The scattering length of the potential 1/(1 + r)⁷ in the s wave, bounded by its Born series

In the continuum in three dimensions, H = −∇² + g v(r) (ħ = 1, mass ½), with v(r) = 1/(1 + r)⁷. At zero energy and ℓ = 0 the radial function R approaches 1 − a/r. How tightly do N Born terms confine a at g = −36 and g = 600, and what changes with v multiplied by 1/(1 + r)²?

Bounds are rounded outwards (lower ones down, upper ones up), as is the limit on the eigenvalues x, but coefficients in formulas go to the nearest. Percentages, except shares of μ, come from the printed numbers.

Expand r R = Σ(−g)ⁿfₙ from the free solution f₀ = y − 1, where y = 1 + r. Later orders are bounded and solve −fₙ₊₁″ = v fₙ with fₙ₊₁(0) = 0. Then a = m₀g − m₁g² + m₂g³ − …, with mₙ = fₙ₊₁(∞).

v f₀ = 1/y⁶ − 1/y⁷
f₁ = 1/60 − 1/(20y⁴) + 1/(30y⁵)
m₀ = 1/60 ≈ 0.01666667
v f₁ = 1/(60y⁷) − 1/(20y¹¹) + 1/(30y¹²)
f₂ = 1/3300 − 1/(1800y⁵) + 1/(1800y⁹) − 1/(3300y¹⁰)
m₁ = 1/3300 ≈ 0.0003030303
v f₂ = 1/(3300y⁷) − 1/(1800y¹²) + 1/(1800y¹⁶) − 1/(3300y¹⁷)
f₃ = 107/16632000 − 1/(99000y⁵) + 1/(198000y¹⁰) − 1/(378000y¹⁴) + 1/(792000y¹⁵)
m₂ = 107/16632000 ≈ 6.433381×10⁻⁶
m₃ ≈ 1.397069×10⁻⁷, m₄ ≈ 3.046874×10⁻⁹, m₅ ≈ 6.650773×10⁻¹¹, m₆ ≈ 1.452012×10⁻¹²

These are moments of a positive measure μ on the eigenvalues x of the Birman–Schwinger kernel K = √v (−∇²)⁻¹ √v, and a = ∫ g dμ/(1 + gx). Here Tr K = 1/30 ≈ 0.033333 and Tr K² = 1/1980 ≈ 0.00050505, which exceeds each x², so 0 < x < 1/44. For g > −44, Jensen's inequality for dμ shows that (g/60)/(1 + g/55) is below a for repulsion and above it for attraction. For x dμ it gives a ≤ g/60 − (g²/3300)/(1 + 107g/5040). For (1 − 44x)dμ, whose mean is (m₁ − 44m₂)/(m₀ − 44m₁) = 83/13860, it gives a ≥ (21g/4640)/(1 + 83g/13860) + (169g/13920)/(1 + g/44). With m₀m₂ − m₁² = 169/10977120000, m₀m₃ − m₁m₂ ≈ 3.7894×10⁻¹⁰ and m₁m₃ − m₂² ≈ 9.4701×10⁻¹³, the two-point Gauss rule sharpens the first formula to (g/60 + 1363g²/12715560)/(1 + 2371g/96330 + 0.0000615118g²). Decimals are shown rounded, while these formulas, the Born sums and the bounds use unrounded ones. The tables use such rules for N moments, fixing nodes at the ends of the range as needed (Radau, Lobatto), and gaps are relative to a as found by direct integration.

At g = −36 the sector has no bound state, since 36 < 44:
N | Born sum | lower | upper | gap
1 | −0.6000 | −3.30 | −0.60 | 113%
2 | −0.9927 | −2.76 | −1.73 | 43%
3 | −1.293 | −2.62 | −2.26 | 15%
4 | −1.528 | −2.52 | −2.3811 | 5.8%
5 | −1.712 | −2.412 | −2.38786 | 1.0%
6 | −1.857 | −2.3898 | −2.388236 | 0.065%
7 | −1.970 | −2.388290 | −2.38824634 | 0.0018%
Direct integration (uncertified) gives −2.38824662, so the four-term sum misses by 36% and the Gauss rule by 0.30%.

At g = 600 the series diverges, its radius being below m₀/m₁ ≈ 55.00:
N | Born sum | lower | upper | gap
1 | 10.00 | 0.68 | 10.00 | 668%
2 | −99.09 | 0.83 | 2.55 | 123%
3 | 1291 | 1.08 | 2.06 | 70%
4 | −16820 | 1.28 | 1.85 | 41%
5 | 220100 | 1.297 | 1.450 | 11%
6 | −2883000 | 1.383 | 1.442 | 4.2%
7 | 3.776×10⁷ | 1.3850 | 1.3972 | 0.88%
Direct integration (uncertified) gives 1.3942, so the upper bound has 80% of the slack at N = 4.

With v multiplied by 1/(1 + r)²:
v f₀ = 1/y⁸ − 1/y⁹
f₁ = 1/168 − 1/(42y⁶) + 1/(56y⁷)
m₀ = 1/168 ≈ 0.005952381
v f₁ = 1/(168y⁹) − 1/(42y¹⁵) + 1/(56y¹⁶)
f₂ = 37/611520 − 1/(9408y⁷) + 1/(7644y¹³) − 1/(11760y¹⁴)
m₁ = 37/611520 ≈ 0.00006050497
v f₂ = 37/(611520y⁹) − 1/(9408y¹⁶) + 1/(7644y²²) − 1/(11760y²³)
f₃ = 61/86929920 − 37/(34245120y⁷) + 1/(1975680y¹⁴) − 1/(3210480y²⁰) + 1/(5433120y²¹)
m₂ = 61/86929920 ≈ 7.017147×10⁻⁷
m₃ ≈ 8.295872×10⁻⁹
Now Tr K = 1/56 ≈ 0.017857 and Tr K² = 1/6720 ≈ 0.00014881, so 0 < x < 1/81. For g > −81, 0.00146530g/(1 + 1381g/396088) + 0.00448708g/(1 + g/81) ≤ a ≤ g/168 − (37g²/611520)/(1 + 793g/68376). At g = −36 that is −0.3511 ≤ a ≤ −0.34890, around the integrated −0.349768, a gap of 0.63% instead of 15%. The Gauss rule (g/168 + 0.0000193524g²)/(1 + 0.0134160g + 0.0000184837g²) gives a ≤ −0.349746. Numerically, the largest x is 1/84.21 instead of 1/45.80, and its share of μ 83% instead of 80%.